A Schur complement for the spin-1/2 XXZ model on a graph of six sites and seven bonds

The bonds ⟨ij⟩ are 1–2, 1–3, 2–3, 3–4, 4–5, 4–6, 5–6. H = Σ J [Δ SᵢᶻSⱼᶻ − SᵢˣSⱼˣ − SᵢʸSⱼʸ], in the sector whose total Sᶻ is N below its maximum. Enclose the lowest eigenvalue E₀ for
  (a) N = 3; J = 4; Δ = 1
  (b) N = 3; J = 4; Δ = 3
  (c) N = 3; J = 8 on 3–4 and 4 elsewhere; Δ = 2
  (d) N = 3; J = 4; Δ = 1/2

Bounds, including intermediate ones, are rounded outwards (lower ones down, upper ones up). Percentages come from the rounded numbers as printed.

(a) No off-diagonal element is positive, so by Perron–Frobenius some ground state is nonnegative and has every symmetry. Up to the site permutations (1 5 2 6)(3 4) and (1 2), and flipping all spins, the amplitudes (with their weights) are ψ₁ on ↓↓↓↑↑↑ (2), ψ₂ on ↓↓↑↓↑↑ (2), ψ₃ on ↓↓↑↑↓↑ (8), ψ₄ on ↓↑↓↑↓↑ (8). The weight w counts the configurations that share an amplitude. H is symmetric for the squared norm Σ wψ², and ⟨H⟩ = Σ wψ(Hψ)/Σ wψ². On the amplitudes, H acts as
  (Hψ)₁ = 5ψ₁ − 2ψ₂
  (Hψ)₂ = −2ψ₁ − 3ψ₂ − 8ψ₃
  (Hψ)₃ = −2ψ₂ − 3ψ₃ − 4ψ₄
  (Hψ)₄ = −4ψ₃ − 9ψ₄

Single out ψ₄, which has the lowest diagonal entry. Call its index a, and write Hₐₖ for the coefficient of ψₖ in (Hψ)ₐ. The block Q of the other amplitudes has no positive off-diagonal element. So for any positive vector u, it exceeds the diagonal matrix of the ratios dₖ = (Qu)ₖ/uₖ by a sum of squares. Eliminating those amplitudes then proves H ≥ E, if E is below every dₖ and Σₖ HₐₖHₖₐ/(dₖ − E) ≤ Hₐₐ − E. With u = (1, 5, 5) the ratios are −5, −57/5, −5, and E = −11.48 passes:
  16/(−5 + 11.48) ≤ 2.4692 ≤ −9 + 11.48 = 2.48.

For an upper bound, ψ = (1, 5, 5, 8) has Hψ = (−5, −57, −57, −92) and ⟨H⟩ = (−10 − 570 − 2280 − 5888)/(2 + 50 + 200 + 512) = −2187/191 ≤ −11.4502. Second-order perturbation theory, Hₐₐ − Σₖ HₐₖHₖₐ/(Hₖₖ − Hₐₐ), gives −9 − 8/3 ≈ −11.667, provably too low.

Hence −11.48 ≤ E₀ ≤ −11.4502, a gap of 0.35% of the trial energy's depth below the best unsymmetrized configuration (at −3). Numerically (uncertified) E₀ ≈ −11.4577, so the lower bound has 75% of the slack.

(b) Now
  (Hψ)₁ = 15ψ₁ − 2ψ₂
  (Hψ)₂ = −2ψ₁ − 9ψ₂ − 8ψ₃
  (Hψ)₃ = −2ψ₂ − 5ψ₃ − 4ψ₄
  (Hψ)₄ = −4ψ₃ − 15ψ₄

Single out ψ₄. With u = (1, 5, 4) the ratios are 5, −79/5, −15/2, and E = −16.74 passes:
  16/(−15/2 + 16.74) ≤ 1.7317 ≤ −15 + 16.74 = 1.74.

With u = (1, 12, 11) the ratios are −9, −33/2, −79/11, and E = −16.69 passes:
  16/(−79/11 + 16.69) ≤ 1.6828 ≤ −15 + 16.69 = 1.69.

For an upper bound, ψ = (0, 2, 2, 5) has Hψ = (−4, −34, −34, −83) and ⟨H⟩ = (−136 − 544 − 3320)/(8 + 32 + 200) = −50/3 ≤ −16.6666. Second-order perturbation theory gives −15 − 8/5 = −16.6, provably too high.

Hence −16.69 ≤ E₀ ≤ −16.6666, a gap of 0.31% of the trial energy's depth below the best unsymmetrized configuration (at −9). Numerically E₀ ≈ −16.6745, so the lower bound has 66% of the slack.

(c) Now
  (Hψ)₁ = 8ψ₁ − 4ψ₂
  (Hψ)₂ = −4ψ₁ − 8ψ₂ − 8ψ₃
  (Hψ)₃ = −2ψ₂ − 2ψ₃ − 4ψ₄
  (Hψ)₄ = −4ψ₃ − 16ψ₄

Single out ψ₄. With u = (1, 3, 2) the ratios are −4, −44/3, −5, and E = −17.31 passes:
  16/(−5 + 17.31) ≤ 1.2998 ≤ −16 + 17.31 = 1.31.

With u = (1, 5, 5) the ratios are −12, −84/5, −4, and E = −17.22 passes:
  16/(−4 + 17.22) ≤ 1.2103 ≤ −16 + 17.22 = 1.22.

For an upper bound, ψ = (1, 4, 4, 13) has Hψ = (−8, −68, −68, −224) and ⟨H⟩ = (−16 − 544 − 2176 − 23296)/(2 + 32 + 128 + 1352) ≤ −17.1941. Second-order perturbation theory gives −16 − 8/7 ≈ −17.143, provably too high.

Hence −17.22 ≤ E₀ ≤ −17.1941, a gap of 0.28% of the trial energy's depth below the best unsymmetrized configuration (at −8). Numerically E₀ ≈ −17.2001, so the lower bound has 77% of the slack.

(d) Now
  (Hψ)₁ = (5/2)ψ₁ − 2ψ₂
  (Hψ)₂ = −2ψ₁ − (3/2)ψ₂ − 8ψ₃
  (Hψ)₃ = −2ψ₂ − (5/2)ψ₃ − 4ψ₄
  (Hψ)₄ = −4ψ₃ − (15/2)ψ₄

Single out ψ₄. With u = (2, 7, 7) the ratios are −9/2, −141/14, −9/2, and E = −10.28 passes:
  16/(−9/2 + 10.28) ≤ 2.7682 ≤ −7.5 + 10.28 = 2.78.

With u = (4, 23, 24) the ratios are −9, −469/46, −53/12, and E = −10.25 passes:
  16/(−53/12 + 10.25) ≤ 2.7429 ≤ −7.5 + 10.25 = 2.75.

For an upper bound, ψ = (1, 5, 5, 7) has Hψ = (−15/2, −99/2, −101/2, −145/2) and ⟨H⟩ = (−15 − 495 − 2020 − 4060)/(2 + 50 + 200 + 392) = −3295/322 ≤ −10.2329. Second-order perturbation theory gives −15/2 − 16/5 = −10.7, provably too low.

Hence −10.25 ≤ E₀ ≤ −10.2329, a gap of 0.20% of the trial energy's depth below the best unsymmetrized configuration (at −3/2). Numerically E₀ ≈ −10.2395, so the lower bound has 61% of the slack.